Moment hierarchy for the transverse-field Ising antiferromagnet on a bond-depleted triangular lattice, J = (1, 1, 1), h = 0.6

Spins 1/2 with Pauli matrices X, Y, Z sit on an infinite triangular lattice with 1/9 of its bonds removed. Its 2D cell has three sites (A1, A2, B), and A1(1,0) is A1 shifted by (1,0) cells. Each cell's eight bonds form three symmetry classes:
class 1, J₁ = 1: A1–A1(1,0), A2–A2(1,0) (making chains)
class 2, J₂ = 1: A1–B, A1–B(1,0), A2–B, A2–B(−1,0) (making one-dimensional strands)
class 3, J₃ = 1: A1–A2(0,1), A1–A2(1,1) (making chains)
H = Σ J ZᵢZⱼ − h Σ Xᵢ counts each bond once, with h = 0.6. Bound the ground-state energy per site, e.

Bounds and proved ranges are rounded outwards (lower ends down, upper ends up). Gaps and percentages come from the printed numbers.

Let z₁, z₂, z₃ be the means of ⟨ZZ⟩ over each class and x(A), x(B) those of ⟨X⟩ over each letter's sites. Then e = (2/3)z₁ + (4/3)z₂ + (2/3)z₃ − 0.4 x(A) − 0.2 x(B). A site's X term anticommutes with its half of its bonds, of norm 3 at an A site and 2 at a B site. Their squares add, so e ≥ −(2/3)√(0.6² + 3²) − (1/3)√(0.6² + 2²) ≥ −2.7357.

Any state bounds e from above. These repeat a unit along the given cell vectors, perhaps with commuting or disjoint gates on top, so that interval arithmetic can evaluate them on the infinite lattice.
optimized unit | repeated by | e ≤
six unentangled spins | (1,0) (1,−2) | −1.4076
six spins with 16 commuting gates exp(−iθSᶻSᶻ), one a bond, in local axes | (1,0) (1,−2) | −1.4094
one 16-site and one 8-site cluster | (4,0) (2,−2) | −1.4089
one 12-site cluster joined by three 4-site gates | (2,0) (0,2) | −1.4095

The matrix ⟨P†Q⟩ over any list of operators is positive semidefinite in every state. A ground state averaged over symmetries keeps its energy, so entries can be equated under translations and 4 point operations, and many vanish or coincide by spin symmetries and time reversal. Optimizing over the remaining entries, or moments, is a semidefinite program, whose dual certificate is verified in interval arithmetic. Lists are centred on A1 and B, with 1 included, and reach is the sum of an operator's sites' distances from the centre, in bonds. For example, with A1, A1(1,0), B, A2(0,1) as sites 0 to 3, the matrix's real part includes
P \ Q | Z₀ | Z₁ | Z₂ | Z₃ | iY₀
Z₀ | 1 | z₁ | z₂ | z₃ | x(A)
Z₁ | z₁ | 1 | ⟨Z₁Z₂⟩ | ⟨Z₁Z₃⟩ | 0
Z₂ | z₂ | ⟨Z₁Z₂⟩ | 1 | ⟨Z₂Z₃⟩ | 0
Z₃ | z₃ | ⟨Z₁Z₃⟩ | ⟨Z₂Z₃⟩ | 1 | 0
iY₀ | x(A) | 0 | 0 | 0 | 1

rung | operators added (how many at each centre) | moments | e ≥ | relative gap to −1.4095 | uncertified z₁, z₂, z₃, x(A), x(B) | seconds
1 | X, Y, Z to reach 1 (21+15); H's own bond strings to reach 1 (6+4) | 51 | −1.5115 | 7.2% | 0.07, −0.69, −0.68, 0.32, 0.30 | <0.1
2 | X, Y, Z to reach 3 (111+105); H's own bond strings to reach 3 (27+22) | 432 | −1.4417 | 2.3% | 0.69, −0.85, −0.84, 0.36, 0.34 | 0.3
3 | other Pauli strings on bonds to reach 2 (88+48) | 1303 | −1.4109 | 0.099% | 0.89, −0.93, −0.90, 0.32, 0.17 | 1
4 | H's own bond strings to reach 6 (81+74); other Pauli strings on bonds to reach 4 (296+272) | 4149 | −1.4101 | 0.043% | 0.90, −0.94, −0.90, 0.31, 0.16 | 25

Starting from rung 3's −1.4109, each group of operators is either dropped or extended by one shell, and the extensions' gains were used to choose rung 4:
operators | e ≥ if dropped | next reach (how many) | moments | e ≥ if extended
X, Y, Z | −1.4120 | 4 (183+177) | 1844 | −1.4109
H's own bond strings | −1.4814 | 4 (37+34) | 1424 | −1.4108
other Pauli strings on bonds | −1.4417 | 3 (216+176) | 2634 | −1.4102
Dropping H's own bond strings costs most, 0.0705 or 5036% of that rung's gap. Of the extensions that were run, that of other Pauli strings on bonds gains most, 0.0007 or 50% of that rung's gap.

Rung 4 raises the −2.7357 found by hand to −1.4101, with a separate certificate that isn't printed. So −1.4101 ≤ e ≤ −1.4095. Diagonalizing 15 sites with periods (3,−1) (2,1) gives an uncertified −1.2882, which the upper bound rules out for the infinite lattice. Minimizing and maximizing a mean under rung 3 and e ≤ −1.4095 bounds it too.
symmetry-averaged mean | rung 4, uncertified | best trial state | proved range
z₁ | 0.896 | 0.901 | 0.849 to 0.923
z₂ | −0.935 | −0.938 | −0.951 to −0.910
z₃ | −0.904 | −0.908 | not run
x(A) | 0.311 | 0.306 | not run
x(B) | 0.165 | 0.160 | 0.123 to 0.218
ZZ on A1–A2(1,0) (2 steps) | 0.899 | not run | 0.849 to 0.927
ZZ on A1–B(−1,0) (2 steps) | −0.933 | not run | −0.950 to −0.892
ZZ on A1–A1(0,1) (3 steps) | −0.898 | not run | −0.926 to −0.849
ZZ on A1–A2(−1,0) (3 steps) | 0.896 | not run | not run
ZZ on A1–A2(−2,0) (4 steps) | 0.897 | not run | not run

At other values of h, rung 3 and a state with commuting gates, its repeating unit and angles chosen afresh for each row, give these bounds, beside some of the rung's uncertified means:
h | e ≥ | e ≤ | relative gap | x(A) | x(B) | ZZ on A1–A2(1,0)
0 | −1.3334 | −1.3333 | 0.0075% | 0.00 | 0.00 | 1.00
0.2 | −1.3417 | −1.3416 | 0.0075% | 0.10 | 0.05 | 0.99
0.4 | −1.3672 | −1.3668 | 0.029% | 0.20 | 0.10 | 0.96
0.8 | −1.4748 | −1.4697 | 0.35% | 0.43 | 0.26 | 0.80
1 | −1.5605 | −1.5481 | 0.80% | 0.55 | 0.36 | 0.67
1.4 | −1.7983 | −1.7594 | 2.2% | 0.73 | 0.63 | 0.40